Temple's inequality for two electrons on a hexagon

The bonds ⟨ij⟩ are 1–2, 1–6, 2–3, 3–4, 4–5, 5–6. An up and a down electron hop with amplitude −t, and have energy U on the same site and V on bonded sites. Enclose the lowest eigenvalue E₀ for
  (a) t = 1; U = 12; V = −4
  (b) t = 1; U = 12; V = −2
  (c) t = 3; U = −8; V = −2

Bounds on energies and overlaps are rounded outwards (lower ones down, upper ones up). Percentages come from the rounded numbers as printed.

(a) Let ψ depend on the particles' sites, in the order named. No off-diagonal element is positive, so by Perron–Frobenius some ground state is nonnegative and has every symmetry. Up to the site permutations (1 2 3 4 5 6) and (1 3)(4 6), and exchanging the electrons, the amplitudes (with their weights) are ψ₁ on [1,1] (6), ψ₂ on [1,2] (12), ψ₃ on [1,3] (12), ψ₄ on [1,4] (6). The weight w counts the configurations that share an amplitude. H is symmetric for the squared norm Σ wψ², and ⟨H⟩ = Σ wψ(Hψ)/Σ wψ². On the amplitudes, H acts as
  (Hψ)₁ = 12ψ₁ − 4ψ₂
  (Hψ)₂ = −2ψ₁ − 4ψ₂ − 2ψ₃
  (Hψ)₃ = −2ψ₂ − 2ψ₄
  (Hψ)₄ = −4ψ₃

Delete row and column 2. What is left maps (1, 2, 3) to (12, −6, −8), so none of its levels is below the smallest entry-by-entry ratio of the second vector to the first (Barta). By interlacing, the second level of these equations is at least β = −3. Then ⟨(H − E₀)(H − β)⟩ ≥ 0 gives E₀ ≥ ⟨H⟩ − σ²/(β − ⟨H⟩), for a state of variance σ² with ⟨H⟩ < β (Temple), while E₀ ≤ ⟨H⟩.

ψ = (1, 4, 2, 1) has Hψ = (−4, −22, −10, −8), and
  ⟨ψ|ψ⟩ = 6 + 192 + 48 + 6 = 252
  ⟨ψ|Hψ⟩ = −24 − 1056 − 240 − 48 = −1368
  ⟨Hψ|Hψ⟩ = 96 + 5808 + 1200 + 384 = 7488
So ⟨H⟩ = −1368/252 = −38/7 ≤ −5.4285 and σ² = 7488/252 − (1368/252)² ≈ 0.2449. In terms of the three sums, Temple's bound is (β⟨ψ|Hψ⟩ − ⟨Hψ|Hψ⟩)/(β⟨ψ|ψ⟩ − ⟨ψ|Hψ⟩), so E₀ ≥ [−3·(−1368) − 7488]/[−3·252 + 1368] = −94/17 ≥ −5.5295.

ψ = (3, 14, 7, 5) has Hψ = (−20, −76, −38, −28), and
  ⟨ψ|ψ⟩ = 54 + 2352 + 588 + 150 = 3144
  ⟨ψ|Hψ⟩ = −360 − 12768 − 3192 − 840 = −17160
  ⟨Hψ|Hψ⟩ = 2400 + 69312 + 17328 + 4704 = 93744
So ⟨H⟩ = −17160/3144 = −715/131 ≤ −5.4580 and σ² = 93744/3144 − (17160/3144)² ≈ 0.0269. Then E₀ ≥ [−3·(−17160) − 93744]/[−3·3144 + 17160] = −1761/322 ≥ −5.4690. This state's squared overlap with the ground state is at least (β − ⟨H⟩)/(β − E₀) (Eckart), and so by the lower bound at least 0.995.

Hence −5.4690 ≤ E₀ ≤ −5.4580, a gap of 0.75% of the trial energy's depth below the best unsymmetrized configuration (at −4). Numerically (uncertified) E₀ ≈ −5.4596, so the lower bound has 85% of the slack.

(b) Now
  (Hψ)₁ = 12ψ₁ − 4ψ₂
  (Hψ)₂ = −2ψ₁ − 2ψ₂ − 2ψ₃
  (Hψ)₃ = −2ψ₂ − 2ψ₄
  (Hψ)₄ = −4ψ₃

Delete row and column 3. What is left maps (1, 3, 1) to (0, −8, 0), so β = −8/3.

ψ = (1, 4, 3, 3) has Hψ = (−4, −16, −14, −12), and
  ⟨ψ|ψ⟩ = 6 + 192 + 108 + 54 = 360
  ⟨ψ|Hψ⟩ = −24 − 768 − 504 − 216 = −1512
  ⟨Hψ|Hψ⟩ = 96 + 3072 + 2352 + 864 = 6384
So ⟨H⟩ = −1512/360 = −21/5 = −4.2 and σ² = 6384/360 − (1512/360)² ≈ 0.0933. Then E₀ ≥ [−(8/3)·(−1512) − 6384]/[−(8/3)·360 + 1512] = −98/23 ≥ −4.2609.

ψ = (4, 16, 14, 13) has Hψ = (−16, −68, −58, −56), and
  ⟨ψ|ψ⟩ = 96 + 3072 + 2352 + 1014 = 6534
  ⟨ψ|Hψ⟩ = −384 − 13056 − 9744 − 4368 = −27552
  ⟨Hψ|Hψ⟩ = 1536 + 55488 + 40368 + 18816 = 116208
So ⟨H⟩ = −27552/6534 = −4592/1089 ≤ −4.2167 and σ² = 116208/6534 − (27552/6534)² ≈ 0.0045. Then E₀ ≥ [−(8/3)·(−27552) − 116208]/[−(8/3)·6534 + 27552] = −2671/633 ≥ −4.2196. This state's squared overlap with the ground state is at least 0.998.

Hence −4.2196 ≤ E₀ ≤ −4.2167, a gap of 0.13% of the trial energy's depth below the best unsymmetrized configuration (at −2). Numerically E₀ ≈ −4.21724, so the lower bound has 81% of the slack.

(c) Now
  (Hψ)₁ = −8ψ₁ − 12ψ₂
  (Hψ)₂ = −6ψ₁ − 2ψ₂ − 6ψ₃
  (Hψ)₃ = −6ψ₂ − 6ψ₄
  (Hψ)₄ = −12ψ₃

Delete row and column 2. What is left maps (1, 2, 3) to (−8, −18, −24), so β = −9.

ψ = (3, 2, 1, 1) has Hψ = (−48, −28, −18, −12), and
  ⟨ψ|ψ⟩ = 54 + 48 + 12 + 6 = 120
  ⟨ψ|Hψ⟩ = −864 − 672 − 216 − 72 = −1824
  ⟨Hψ|Hψ⟩ = 13824 + 9408 + 3888 + 864 = 27984
So ⟨H⟩ = −1824/120 = −76/5 = −15.2 and σ² = 27984/120 − (1824/120)² = 2.16. Then E₀ ≥ [−9·(−1824) − 27984]/[−9·120 + 1824] = −482/31 ≥ −15.5484.

ψ = (15, 9, 5, 4) has Hψ = (−228, −138, −78, −60), and
  ⟨ψ|ψ⟩ = 1350 + 972 + 300 + 96 = 2718
  ⟨ψ|Hψ⟩ = −20520 − 14904 − 4680 − 1440 = −41544
  ⟨Hψ|Hψ⟩ = 311904 + 228528 + 73008 + 21600 = 635040
So ⟨H⟩ = −41544/2718 = −2308/151 ≤ −15.2847 and σ² = 635040/2718 − (41544/2718)² ≈ 0.0182. Then E₀ ≥ [−9·(−41544) − 635040]/[−9·2718 + 41544] = −1116/73 ≥ −15.2877. This state's squared overlap with the ground state is at least 0.999.

Hence −15.2877 ≤ E₀ ≤ −15.2847, a gap of 0.041% of the trial energy's depth below the best unsymmetrized configuration (at −8). Numerically E₀ ≈ −15.28599, so the lower bound has 57% of the slack.